Ternary alloy on the body-centred tetragonal lattice: how to share the energy among clusters

The infinite body-centred tetragonal lattice consists of the integer points (x, y, z) with all three coordinates even or all odd, with metric R² = x² + y² + 3z². Each site holds an atom X, Y or Z. An X or Y has the energy −μ, and a pair of them has V, labelled by its symmetry class and species. Z has no energy.

class | R² | example | pairs per site
1 | 4 | (0,0,0) to (2,0,0) | 2
2 | 5 | (0,0,0) to (1,1,1) | 4

Bound the ground-state energy per site, E₀, for (V₁_XX, V₁_YY, V₁_XY, V₂_XX, V₂_YY, V₂_XY, μ_X, μ_Y) = (4, 4, 1, 1, 1, −1, 11, 3), (3, 3, −1, 2, 2, 2, 2, 13) and (10, −11, −2, 3, 8, 3, 28, 5).

With θ and P the fractions of sites and of ordered pairs that hold those species, the energy per site is E = 2V₁_XX P₁_XX + 2V₁_YY P₁_YY + 4V₁_XY P₁_XY + 4V₂_XX P₂_XX + 4V₂_YY P₂_YY + 8V₂_XY P₂_XY − μ_X θ_X − μ_Y θ_Y. If a cluster's energy ε averages to E over its symmetry images, then E₀ ≥ min ε. Equal shares divide each coefficient by the number of such terms in the cluster. Optimized shares, from a linear program, move weight between terms that are congruent under the lattice's symmetries. Consistent marginals also allow differences of congruent products that are not in H, which average to zero too. Every bound is checked exactly on all states. The clusters need not be nested, and a site's letter also stands for its value.

sites | cluster | terms in θ_X, θ_Y, P₁_XX, P₁_YY, P₁_XY, P₂_XX, P₂_YY, P₂_XY | states up to symmetry
4 | a (0,0,0), b (2,0,0), c (1,−1,1), d (1,1,1) | 4, 4, 2, 2, 4, 4, 4, 8 | 21
6 | a (1,1,−1), b (0,0,0), c (2,0,0), d (0,2,0), e (2,2,0), f (1,1,1) | 6, 6, 4, 4, 8, 8, 8, 16 | 126
8 | a (1,−1,−1), b (1,1,−1), c (0,0,0), d (2,0,0), e (1,−1,1), f (1,1,1), g (0,0,2), k (2,0,2) | 8, 8, 4, 4, 8, 12, 12, 24 | 1035

The 4-site cluster can be checked by hand. The table below lists its states up to symmetry, with their sums of the terms in θ_X, θ_Y, P₁_XX, P₁_YY, P₁_XY, P₂_XX, P₂_YY, P₂_XY, and their energies.
For (4, 4, 1, 1, 1, −1, 11, 3), equal shares for (θ_X, θ_Y, P₁_XX, P₁_YY, P₁_XY, P₂_XX, P₂_YY, P₂_XY) are (−11/4, −3/4, 4, 4, 1, 1, 1, −1), which gives ε₁ ≥ −21/4.
For (3, 3, −1, 2, 2, 2, 2, 13), equal shares are (−1/2, −13/4, 3, 3, −1, 2, 2, 2), which gives ε₂ ≥ −19/4.
For (10, −11, −2, 3, 8, 3, 28, 5), equal shares are (−7, −5/4, 10, −11, −2, 3, 8, 3), which gives ε₃ ≥ −29/2.

abcd | sums of its terms | 4ε₁ | 4ε₂ | 4ε₃
ZZZZ | 0, 0, 0, 0, 0, 0, 0, 0 | 0 | 0 | 0
ZZZX | 1, 0, 0, 0, 0, 0, 0, 0 | −11 | −2 | −28
ZZZY | 0, 1, 0, 0, 0, 0, 0, 0 | −3 | −13 | −5
ZZXX | 2, 0, 1, 0, 0, 0, 0, 0 | −6 | 8 | −16
ZZXY | 1, 1, 0, 0, 1, 0, 0, 0 | −10 | −19 | −41
ZZYY | 0, 2, 0, 1, 0, 0, 0, 0 | 10 | −14 | −54
ZXZX | 2, 0, 0, 0, 0, 1, 0, 0 | −18 | 4 | −44
ZXZY | 1, 1, 0, 0, 0, 0, 0, 1 | −18 | −7 | −21
ZXXX | 3, 0, 1, 0, 0, 2, 0, 0 | −9 | 22 | −20
ZXXY | 2, 1, 0, 0, 1, 1, 0, 1 | −21 | −5 | −45
ZXYY | 1, 2, 0, 1, 0, 0, 0, 2 | −9 | 0 | −58
ZYZY | 0, 2, 0, 0, 0, 0, 1, 0 | −2 | −18 | 22
ZYXX | 2, 1, 1, 0, 0, 0, 0, 2 | −17 | 11 | 3
ZYXY | 1, 2, 0, 0, 1, 0, 1, 1 | −13 | −16 | −2
ZYYY | 0, 3, 0, 1, 0, 0, 2, 0 | 15 | −11 | 5
XXXX | 4, 0, 2, 0, 0, 4, 0, 0 | 4 | 48 | 16
XXXY | 3, 1, 1, 0, 1, 2, 0, 2 | −16 | 21 | −9
XXYY | 2, 2, 1, 1, 0, 0, 0, 4 | −12 | 26 | −22
XYXY | 2, 2, 0, 0, 2, 1, 1, 2 | −20 | −6 | −14
XYYY | 1, 3, 0, 1, 1, 0, 2, 2 | 0 | −1 | −7
YYYY | 0, 4, 0, 2, 0, 0, 4, 0 | 36 | 4 | 20

For (4, 4, 1, 1, 1, −1, 11, 3), take species Y where x + y + z ≡ 0 mod 4; species Z for 1; otherwise species X (4-site cell). Its moments (θ_X, θ_Y, P₁_XX, P₁_YY, P₁_XY, P₂_XX, P₂_YY, P₂_XY) are (1/2, 1/4, 0, 0, 1/4, 1/4, 0, 1/8), so E₀ ≤ −21/4. The table gives a lowest state of each cluster under equal shares, and its lower bounds. Gaps, in brackets, are relative to the ordering energy (a uniformly random configuration’s energy minus this one’s), −22/9 + 21/4 = 101/36. Consistent marginals gain nothing over optimized shares on these clusters. An entry “same” repeats the bound to its left.

sites | lowest state | equal | optimized
4 | ZXXY | −21/4 | same
6 | XZYYZX | −20/3 (50%) | −17/3 (15%)
8 | ZXXYZXXY | −21/4 | same

So E₀ = −21/4. On 6 sites equal shares pick XZYYZX, which, averaged over the cluster's symmetries, gives ⟨bˣ⟩ = 0 but ⟨aˣ⟩ = 1 (aˣ is 1 if a holds X, and otherwise 0), although these are congruent.

For (3, 3, −1, 2, 2, 2, 2, 13), take species Y where x + y + z ≡ 0 mod 4; species X for 2; otherwise species Z (4-site cell). Its moments are (1/4, 1/4, 0, 0, 1/4, 0, 0, 0), so E₀ ≤ −19/4. Gaps, in brackets, are relative to the ordering energy, −5/9 + 19/4 = 151/36. Consistent marginals gain nothing over optimized shares on these clusters.

sites | lowest state | equal | optimized
4 | ZZXY | −19/4 | same
6 | ZXYYXZ | −7 (54%) | −24/5 (1.2%)
8 | ZYXYZZXY | −121/24 (7.0%) | −19/4

So E₀ = −19/4.

For (10, −11, −2, 3, 8, 3, 28, 5), take species X where x + y + z ≡ 0 mod 4; species Z for 2; otherwise species Y (4-site cell). Its moments are (1/4, 1/2, 0, 1/2, 0, 0, 0, 1/4), so E₀ ≤ −29/2. Gaps, in brackets, are relative to the ordering energy, −41/9 + 29/2 = 179/18. Consistent marginals gain nothing over optimized shares on these clusters.

sites | lowest state | equal | optimized
4 | ZXYY | −29/2 | same
6 | ZYYYYZ | −76/3 (109%) | −29/2
8 | YYZXZXYY | −31/2 (10%) | −29/2

So E₀ = −29/2. On 6 sites equal shares pick ZYYYYZ, which gives ⟨bʸ⟩ = 1 but ⟨aʸ⟩ = 0.

The linear programs for the two largest clusters took 0.05 s on 6 sites and 0.4 s on 8 sites.